Bounds from concavity in the depleted Kondo model on the diamond chain at n = 5/6

Spin-½ electrons move on an infinite one-dimensional lattice with sites A, B and C in each cell. Each site i of kind B or C also has a localized spin ½, labelled i′. Each cell's bonds, with the far end's cell offset in brackets, are A–B, A–C, B–A(1), C–A(1). Coordination numbers are 4 for A, and 2 for B and C.

  H = −Σ_bonds t T_ij + Σ_sites J_K S_i·S_i′,

with T_ij = Σ_σ (c†_iσ c_jσ + h.c.), n_i = n_i↑ + n_i↓ and S_i the spin at i. Here t = 1; J_K = 0 on A; J_K = −2 on B and C. There are n = 5/6 electrons per site, or 5/2 per cell, and e is the ground-state energy per site. Let x = −2 be the value of J_K where it is not zero. What do energy bounds at other values of x prove about w = ⟨∂H/∂x⟩ per site, in any ground state at x = −2?

Bounds on e and w are rounded outwards (lower ones down, upper ones up). Gaps come from the printed numbers.

Here w = (2/3)⟨S_i·S_i′ on B and C⟩, averaged over equivalent terms. The ground state at x = −2 is a trial state at any other x, so e(x) ≤ e(−2) + (x + 2)w. A lower bound at a larger x therefore limits w from below, and one at a smaller x from above.

Lower bounds come from Anderson's argument. In a symmetry-averaged state equivalent terms have equal means, so one cell of H − μ Σ n_i has the same mean as any cluster operator h with the same total coefficient for each type of term. That mean is at least the lowest level of h over all particle numbers. The equivalent sites are B ~ C. The coefficients are optimized on the sites A0 B0 A1, and then on A0 B0 C0 A1 B1, there with T_ij and S_i·S_j allowed on further pairs, in 2 s a point. Sites are named by position, so B1 is site B of cell 1. Upper bounds are from matrix-product states of bond dimension up to 56. The gap between the two is given relative to the energy that the upper bound gains over uncorrelated sites, filled at random so as to minimize just the on-site terms.

At x = −2, with sites numbered from 1 as listed, the coefficients on three sites, at μ = 0, round to
  h = −4(T_12 + T_23)/2 − 4 S_2·S_2′.
With 0, 1, 2, … electrons the lowest levels are about 0.00, −3.37, −5.851, −5.851, −5.851, −3.37, 0.00. The proved minimum gives e ≥ −5.8512/3 ≥ −1.951.

At x = −4, the coefficients on three sites, at μ = 0, round to
  h = −4(T_12 + T_23)/2 − 8 S_2·S_2′.
The levels are about 0.00, −4.00, −6.271, −6.271, −6.271, −4.00, 0.00. The proved minimum gives e ≥ −6.2711/3 ≥ −2.091.

The table's other lower bounds, including all those on 5 sites, come from separate certificates that are not shown. Unless stated otherwise, what follows uses the better lower bound in each row.
x | lower bound, 3 sites | lower bound, 5 sites | upper bound | uncorrelated sites | gap
−8 | −2.475 | −2.163 | – | – | –
−6 | −2.270 | −1.914 | – | – | –
−4 | −2.091 | −1.686 | −1.540 | −0.667 | 17%
−3 | −2.015 | −1.583 | – | – | –
−2 | −1.951 | −1.488 | −1.339 | −0.333 | 15%
−1.5 | −1.925 | −1.444 | – | – | –
−1 | −1.905 | −1.404 | −1.257 | −0.167 | 13%
−0.5 | −1.891 | −1.366 | – | – | –
0 | −1.886 | −1.334 | – | – | –

The chords from x = −2 are:
  to −8: w ≤ (−1.339 + 2.163)/6 ≤ 0.138
  to −6: w ≤ (−1.339 + 1.914)/4 ≤ 0.144
  to −4: w ≤ (−1.339 + 1.686)/2 ≤ 0.174
  to −3: w ≤ (−1.339 + 1.583) ≤ 0.244
  to −1.5: w ≥ (−1.444 + 1.339)/0.5 ≥ −0.210
  to −1: w ≥ (−1.404 + 1.339) ≥ −0.065
  to −0.5: w ≥ (−1.366 + 1.339)/1.5 ≥ −0.018
  to 0: w ≥ (−1.334 + 1.339)/2 ≥ 0.002
So 0.002 ≤ w ≤ 0.138, from x = 0 and −8. The trial state has 0.088 (uncertified). With three sites the range is −0.274 to 0.190. The short chord to −1.5 is not the best, and over so small a step the gap 0.149 amounts to 0.30 in w.

At x = −4 the best chords go to 0 and −8: w ≥ (−1.334 + 1.540)/4 ≥ 0.051 and w ≤ (−1.540 + 2.163)/4 ≤ 0.156, against 0.111 in the trial state.
At x = −1 the best chords go to 0 and −8: w ≥ (−1.334 + 1.257) ≥ −0.077 and w ≤ (−1.257 + 2.163)/7 ≤ 0.130, against 0.074 in the trial state.
These two ranges overlap, so they do not prove that w changes at all. Concavity also fills in the table: e(−1.75) is at least the average of −1.488 and −1.444, so at least −1.466, and at most −1.339 + 0.25 × (0.138) ≤ −1.304.